The saturation field of a Heisenberg magnet on a ring of seven sites

Site i has spin sᵢ and spin vector Sᵢ (ħ = 1). When −BΣᵢ Sᵢᶻ is added, the fully polarized state is a ground state exactly when B ≥ B*. Enclose B* for
  (a) H = S₁·S₂ + S₁·S₇ + S₂·S₃ + S₃·S₄ + S₄·S₅ + S₅·S₆ + S₆·S₇, with all spins 1/2
  (b) H = S₁·S₂ + S₁·S₇ + S₂·S₃ + S₃·S₄ + S₄·S₅ + S₅·S₆ + S₆·S₇, with all spins 1

Bounds are rounded outwards (lower ones down, upper ones up). Percentages come from the rounded numbers as printed.

(a) Put nᵢ = sᵢ − Sᵢᶻ ≥ 0 and let J be the couplings. Counted from the polarized state, the energy is Σ Jnᵢnⱼ + Σ (B − Σⱼ Jsⱼ)nᵢ plus the transverse exchange. With |A|² = A†A, that exchange is the cross part of W/2, where
  W = (1/2)|2S₁⁺ + S₂⁺ + S₇⁺|² + (1/2)|S₂⁺ + 2S₃⁺ + S₄⁺|² + (1/4)|2S₂⁺ − S₄⁺ − S₇⁺|² + (1/2)|S₄⁺ + 2S₅⁺ + S₆⁺|² + (1/12)|3S₄⁺ − 2S₆⁺ − S₇⁺|² + (1/42)|7S₆⁺ + 5S₇⁺|² + (4/7)|S₇⁺|².
The rest of W is Σ κᵢSᵢ⁻Sᵢ⁺, and Sᵢ⁻Sᵢ⁺ = nᵢ(2sᵢ + 1 − nᵢ) ≤ 2sᵢnᵢ. Both W and Σ Jnᵢnⱼ are nonnegative and can be dropped. So no number of flips lowers the energy once B ≥ Σⱼ Jsⱼ + κᵢsᵢ at every site:
site | Σⱼ Jsⱼ | κᵢ | field
1 | 1 | 2 | 2
2 | 1 | 1/2 + 1/2 + 1 = 2 | 2
3 | 1 | 2 | 2
4 | 1 | 1/2 + 1/4 + 1/2 + 3/4 = 2 | 2
5 | 1 | 2 | 2
6 | 1 | 1/2 + 1/3 + 7/6 = 2 | 2
7 | 1 | 1/2 + 1/4 + 1/12 + 25/42 + 4/7 = 2 | 2
So B* ≤ 2.

One magnon, made by Σ uᵢSᵢ⁻, lowers the energy if B < Σ Jsᵢsⱼ(uᵢ − uⱼ)²/Σ sᵢuᵢ². With u = (3, −3, 2, −1, −1, 2, −3),
  B* ≥ [(1/2)·6² + (1/2)·5² + (1/2)·3²]/[(3/2)·3² + 2² + 1²] = 70/37 ≥ 1.8918.

Hence 1.8918 ≤ B* ≤ 2, a gap of 5.7% of the lower bound. Numerically (uncertified) B* ≈ 1.9010, so the upper bound has 91% of the slack.

(b) Now
  W = (1/2)|2S₁⁺ + S₂⁺ + S₇⁺|² + (1/2)|S₂⁺ + 2S₃⁺ + S₄⁺|² + (1/4)|2S₂⁺ − S₄⁺ − S₇⁺|² + (1/2)|S₄⁺ + 2S₅⁺ + S₆⁺|² + (1/12)|3S₄⁺ − 2S₆⁺ − S₇⁺|² + (1/42)|7S₆⁺ + 5S₇⁺|² + (4/7)|S₇⁺|².
It is enough that B reach these fields:
site | Σⱼ Jsⱼ | κᵢ | field
1 | 2 | 2 | 4
2 | 2 | 1/2 + 1/2 + 1 = 2 | 4
3 | 2 | 2 | 4
4 | 2 | 1/2 + 1/4 + 1/2 + 3/4 = 2 | 4
5 | 2 | 2 | 4
6 | 2 | 1/2 + 1/3 + 7/6 = 2 | 4
7 | 2 | 1/2 + 1/4 + 1/12 + 25/42 + 4/7 = 2 | 4
So B* ≤ 4.

With u = (4, −4, 3, −1, −1, 3, −4),
  B* ≥ [2·8² + 2·7² + 2·4²]/[3·4² + 2·3² + 2·1²] = 129/34 ≥ 3.7941.

Hence 3.7941 ≤ B* ≤ 4, a gap of 5.4% of the lower bound. Numerically B* ≈ 3.8019, so the upper bound has 96% of the slack.